Proving the ground-state spin of a square-planar d⁵ complex as the crystal field varies

The cluster has seven orbitals and nine electrons, with model parameters in eV:
- ion A: orbitals xz, yz, xy, z² and x²−y² at ε = −12.2, with x²−y² raised by 1; U = 4, J = 0.6
- ligand L: orbitals z² and x²−y² at ε = 0; no interaction
Each atom has Σ εᵢnᵢ + U Σ nᵢ↑nᵢ↓, plus Kanamori's (U − 5J/2)nᵢnⱼ − 2J Sᵢ·Sⱼ + J(c†ᵢ↑c†ᵢ↓cⱼ↓cⱼ↑ + h.c.) for each pair of its orbitals. The hopping −t Σσ (c†ᵢσ cⱼσ + h.c.) has t = 1.2 for A(z²)–L(z²); t = 2.04 for A(x²−y²)–L(x²−y²). Ligand orbitals are named after the d orbitals whose symmetry they share.

Let H(λ) be this Hamiltonian with λ eV added to the levels of A(z²) and A(x²−y²). E(S) is the finite model's lowest energy with nine electrons and total spin S. Which spin is lowest at each point of 0 ≤ λ ≤ 3?

Lower bounds are rounded down, intervals where the spin is proved are rounded inwards, and those that contain a crossing outwards. Percentages come from the printed intervals.

Values on a grid prove nothing in between, but each E is a minimum of functions linear in λ, and so is concave. It therefore lies above the chord through any two lower bounds, between their points, and below the straight line ⟨H(λ)⟩ of any one trial state, whose slope is that state's occupation of the raised orbitals. The lower bounds below come from verified Cholesky factorizations (the numbers of multiplets are 490 for S = 1/2, 224 for S = 3/2 and 21 for S = 5/2; 0.6 s in all), and the lines from the lowest state at each point, rounded upwards.

λ | E(1/2) ≥ | line above E(1/2) | E(3/2) ≥ | line above E(3/2) | E(5/2) ≥ | line above E(5/2)
0 | −37.3005 | −37.3004 + 0.9751λ | −38.6201 | −38.62 + 1.6302λ | −39.2498 | −39.2497 + 2.2396λ
0.95 | −36.5080 | −37.1882 + 0.7161λ | −37.1341 | −38.5604 + 1.5014λ | −37.1536 | −39.2221 + 2.1775λ
1.5 | −36.1446 | −37.0581 + 0.6092λ | −36.3266 | −38.4811 + 1.4364λ | −35.9636 | −39.1899 + 2.151λ
1.72 | −36.0147 | −36.9978 + 0.5717λ | −36.0132 | −38.4426 + 1.4125λ | −35.4914 | −39.1753 + 2.1419λ
3 | −35.4010 | −36.5984 + 0.3992λ | −34.2834 | −38.1737 + 1.2968λ | −32.7777 | −39.082 + 2.1015λ

The lines above E(1/2) from λ = 1.72 and 3 meet at λ ≈ 2.3154, at a height of −35.6741. The nearest rival chord, under E(3/2), is at −35.2086 there and clears both ends too, so S = 1/2 on that whole interval. Between λ = 0.95 and 1.5, the chord under E(3/2) minus the line −39.2221 + 2.1775λ above E(5/2) goes from 0.019375 to −0.37075, which gives S = 5/2 from 0.95 up to 0.9773. Between λ = 1.5 and 0.95, the chord under E(5/2) minus the line −38.4811 + 1.4364λ above E(3/2) goes from 0.3629 to −0.03708, which gives S = 3/2 from 1.5 down to 1.001. Between λ = 3 and 1.72, the chord under E(3/2) minus the line −36.5984 + 0.3992λ above E(1/2) goes from 1.1174 to −0.101424, which gives S = 1/2 from 3 down to 1.827. The points were chosen one at a time, each near the middle of a long stretch that was still open. Using every interval's chords and the lines from its two ends, they decide this much:

point added | proved | share of the range left open
0 and 3 | S = 5/2 on (0, 0.79); S = 3/2 on (1.2, 1.32); S = 1/2 on (1.94, 3) | 34%
1.5 | S = 5/2 on (0, 0.91); S = 3/2 on (1.02, 1.69); S = 1/2 on (1.75, 3) | 5.7%
0.95 | S = 5/2 on (0, 0.977); S = 3/2 on (0.98, 1.693); S = 1/2 on (1.743, 3) | 1.8%
1.72 | S = 5/2 on (0, 0.9773); S = 3/2 on (0.9795, 1.718); S = 1/2 on (1.7186, 3) | 0.093%

The sextet and the quartet cross somewhere in 0.9773 ≤ λ ≤ 0.9795. At λ = 0.95 their lines' slopes are 2.1775 and 1.5014, so raising λ favours the quartet. The quartet and the doublet cross somewhere in 1.7180 ≤ λ ≤ 1.7186. At λ = 1.72 their lines' slopes are 1.4125 and 0.5717, so raising λ favours the doublet.